Squares of differential operators for a quartic dispersion

(a) On the line, with p = −i d/dx, let H = p⁴ + (1/2)px²p + 6x⁴ + (1/2)x². Enclose E₀, the infimum of ⟨H⟩.
(b) As in (a), with H = p⁴ + px²p + 6x⁴ + (1/2)x².
(c) As in (a), with H = p⁴ + 4px²p + 6x⁴ + (1/2)x².

Bounds are rounded outwards (lower ones down, upper ones up). Gaps and percentages come from the rounded numbers as printed.

(a) H is real, so take ψ real. Products are reduced by parts: ∫fψψ′ = −½∫f′ψ², ∫fψ′ψ″ = −½∫f′ψ′² and ∫fψψ″ = ∫(½f″ψ² − fψ′²).

The squares
  ‖ψ″ − (1/4)x²ψ + ψ‖² = ⟨p⁴ + (1/2)px²p − 2p² + (1/16)x⁴ − (1/2)x² + 1/2⟩
  (95/16)‖x²ψ − (28/95)ψ‖² = ⟨(95/16)x⁴ − (7/2)x² + 49/95⟩
  2‖ψ′ + (3/2)xψ‖² = ⟨2p² + (9/2)x² − 3⟩
add up to ⟨H − 377/190⟩, so E₀ ≥ 377/190 > 1.984.

Mixing xψ′ into the squares does better:
  ‖ψ″ + (73/30)x²ψ + (23/10)xψ′ + (6/5)ψ‖² = ⟨p⁴ + (127/300)px²p − (47/10)p² + (5329/900)x⁴ − (219/20)x² + 266/75⟩
  (71/900)‖x²ψ + (63/71)xψ′ − (18/71)ψ‖² = ⟨(441/7100)px²p + (71/900)x⁴ − (1/4)x² + 81/3550⟩
  (31/2130)‖xψ′ − (19/31)ψ‖² = ⟨(31/2130)px²p + 95/6603⟩
  (47/10)‖ψ′ + (74/47)xψ‖² = ⟨(47/10)p² + (2738/235)x² − 37/5⟩
  (23/470)‖xψ‖² = ⟨(23/470)x²⟩
These add up to ⟨H − 1183/310⟩, so E₀ ≥ 1183/310 > 3.816.

The state e^(−3x²/4) has ⟨p⁴⟩ = 27/16, ⟨px²p⟩ = 3/4, ⟨x⁴⟩ = 1/3 and ⟨x²⟩ = 1/3, so E₀ ≤ 27/16 + 3/8 + 2 + 1/6 = 203/48 < 4.230.

The state (1 − x²/5)e^(−x²/2) has ⟨p⁴⟩ = 537/332, ⟨px²p⟩ = 273/332, ⟨x⁴⟩ = 105/332 and ⟨x²⟩ = 55/166, so E₀ ≤ 537/332 + 273/664 + 315/166 + 55/332 = 2717/664 < 4.092.

So 3.816 ≤ E₀ ≤ 4.092, a gap of 7.3% of the height above the least value of H's Weyl symbol (3.76). Numerically (uncertified) E₀ ≈ 4.0141. On the same scale the lower bounds 1.984 and 3.816 miss it by 54% and 5.3%, and the upper bounds 4.230 and 4.092 by 5.7% and 2.1%.

(b) The squares
  ‖ψ″ − (1/2)x²ψ + ψ‖² = ⟨p⁴ + px²p − 2p² + (1/4)x⁴ − x²⟩
  (23/4)‖x²ψ − (6/23)ψ‖² = ⟨(23/4)x⁴ − 3x² + 9/23⟩
  2‖ψ′ + (3/2)xψ‖² = ⟨2p² + (9/2)x² − 3⟩
add up to ⟨H − 60/23⟩, so E₀ ≥ 60/23 > 2.60.

The state e^(−3x²/4) has ⟨p⁴⟩ = 27/16, ⟨px²p⟩ = 3/4, ⟨x⁴⟩ = 1/3 and ⟨x²⟩ = 1/3, so E₀ ≤ 27/16 + 3/4 + 2 + 1/6 = 221/48 < 4.61.

The state (1 + x²/4)e^(−x²) has ⟨p⁴⟩ = 179/97, ⟨px²p⟩ = 299/388, ⟨x⁴⟩ = 451/1552 and ⟨x²⟩ = 367/1164, so E₀ ≤ 179/97 + 299/388 + 1353/776 + 367/2328 = 2629/582 < 4.52.

So 2.60 ≤ E₀ ≤ 4.52, a gap of 49% of the height above the least value of H's Weyl symbol (3.94). Numerically (uncertified) E₀ ≈ 4.436. On the same scale the lower bound misses it by 47%, and the upper bounds 4.61 and 4.52 by 4.4% and 2.1%.

(c) The squares
  ‖ψ″ − 2x²ψ + (4/3)ψ‖² = ⟨p⁴ + 4px²p − (8/3)p² + 4x⁴ − (16/3)x² − 20/9⟩
  2‖x²ψ − (1/3)ψ‖² = ⟨2x⁴ − (4/3)x² + 2/9⟩
  (8/3)‖ψ′ + (13/8)xψ‖² = ⟨(8/3)p² + (169/24)x² − 13/3⟩
  (1/8)‖xψ‖² = ⟨(1/8)x²⟩
add up to ⟨H − 19/3⟩, so E₀ ≥ 19/3 > 6.333.

Mixing xψ′ into the squares does better:
  ‖ψ″ + (61/25)x²ψ + (74/25)xψ′ + (38/25)ψ‖² = ⟨p⁴ + (2426/625)px²p − 6p² + (3721/625)x⁴ − (8906/625)x² + 1682/625⟩
  (29/625)‖x²ψ + (36/29)xψ′ − (18/29)ψ‖² = ⟨(1296/18125)px²p + (29/625)x⁴ − (144/625)x² + 972/18125⟩
  (34/725)‖xψ′ + (6/17)ψ‖² = ⟨(34/725)px²p − 132/12325⟩
  6‖ψ′ + (79/50)xψ‖² = ⟨6p² + (18723/1250)x² − 237/25⟩
  (1/625)‖xψ‖² = ⟨(1/625)x²⟩
These add up to ⟨H − 2867/425⟩, so E₀ ≥ 2867/425 > 6.745.

The state e^(−3x²/4) has ⟨p⁴⟩ = 27/16, ⟨px²p⟩ = 3/4, ⟨x⁴⟩ = 1/3 and ⟨x²⟩ = 1/3, so E₀ ≤ 27/16 + 3 + 2 + 1/6 = 329/48 < 6.855.

So 6.745 ≤ E₀ ≤ 6.855, a gap of 2.3% of the height above the least value of H's Weyl symbol (4.83). Numerically (uncertified) E₀ ≈ 6.8267. On the same scale the lower bounds 6.333 and 6.745 miss it by 10% and 1.7%, and the upper by 0.59%.